Laser alignment of iododisilane at 3 GW/cm²

Treat iododisilane (SMILES [SiH3][SiH2]I) as a rigid rotor with polarizabilities 18.18, 13.44 and 11.81 Å³ along its principal axes of inertia a, b and c (B3LYP/def2-SVPD), in a linearly polarized, nonresonant laser. With no angular momentum about the polarization, a state is a function of the polarization's direction n = (x, y, z) in that frame. In GHz, with L = −i n×∇ on the unit sphere, rounded rotational constants, a coupling of 0.3163 per Å³·GW/cm² and an isotropic shift dropped,

H = 8.6 L_x² + 1.13 L_y² + 1.02 L_z² − 6.04x² − 1.55y².

Ignoring nuclear spin, bound the ground level E, the distance δ to the lowest level that is odd under n → −n, and the alignment ⟨x²⟩. All claims are about this model, not about experiment.

Bounds, including derived ones, are rounded outwards (lower ones down, upper ones up). Percentages come from the printed numbers.

Write X = x², Y = y² and Z = z², so that X + Y + Z = 1. Since ‖(iL_x − w·yz)ψ‖² ≥ 0, L_x² ≥ w(Z − Y) − w²YZ for any real w, and cyclically for the other axes. The choices w = (−0.0615, 1.54, −1.4785) give

8.6 L_x² ≥ −0.5289(Z − Y) − 0.03252735YZ,
1.13 L_y² ≥ 1.7402(X − Z) − 2.679908ZX,
1.02 L_z² ≥ −1.50807(Y − X) − 2.229681495XY,

so H ≥ U ≈ −2.7917X − 2.5292Y − 2.2691Z − 0.0325YZ − 2.6799ZX − 2.2297XY. A quadratic on a triangle is lowest at a corner, or at a stationary point of an edge or of the inside. The corners give −2.7917, −2.5292 and −2.2691, and the stationary points −3.2259 at (0.598, 0, 0.402), −3.2256 at (0.559, 0.441, 0) and −3.2263 at (0.58, 0.192, 0.228). Hence E ≥ −3.227, where the potential alone gives −6.04.

The table shows what each square is worth, with the other w's optimized again. If the w's add to zero, U is the local energy of the exponential of a quadratic form, as in Barta's method. Slack is the distance to the best upper bound below, −2.9577814704, relative to the zero-point energy 3.08.

choice | bound | slack
all three free | −3.227 | 8.7%
sum zero: (−0.0615, 1.54, −1.4785) | −3.227 | 8.7%
without 8.6 L_x² | −3.250 | 9.5%
without 1.13 L_y² | −3.838 | 29%
without 1.02 L_z² | −3.772 | 26%

Here the third free parameter gains almost nothing over Barta's form.

From above, a constant has energy −7.59/3, so E ≤ −2.530, too high by 14% of the zero-point energy. To converge, keep the spherical harmonics of one parity up to degree J (Ritz's upper bound), and among the rest replace the potential by −6.04. That lowers H and leaves only degree J + 2 coupled, while higher degrees lie above 1.02(J + 4)(J + 5) − 6.04.

J (even, odd) | E | odd level | δ | time
0, 1 | [−3.22, −2.53] | [−2.00, −1.78] | [0.53, 1.44] | 10 ms
2, 3 | [−2.9587, −2.9519] | [−1.95263, −1.95169] | [0.9992, 1.0071] | 10 ms
4, 5 | [−2.957783, −2.957770] | [−1.95254330, −1.95254241] | [1.00522, 1.00525] | 20 ms
6, 7 | [−2.9577814768, −2.9577814704] | [−1.9525432538, −1.9525432531] | [1.00523, 1.00524] | 20 ms

This passes the three squares at J = 0. Without the laser δ would be 2.15, so it is now 0.47 of that. E is concave in the coefficient 6.04 of −x², with slope −⟨x²⟩. It is at least −2.92791 at 5.98 and −2.98778 at 6.1, and at most −2.95778 midway. So (−2.92791 + 2.95778)/0.06 ≤ ⟨x²⟩ ≤ (−2.95778 + 2.98778)/0.06, and the a axis of iododisilane has 0.4978 ≤ ⟨x²⟩ ≤ 0.5000. The last Ritz state has means (0.499, 0.254, 0.248) for (X, Y, Z), uncertified.

Gaps and ratios use the printed bounds unless stated. Intermediate decimals and uncertified values are each rounded from full precision.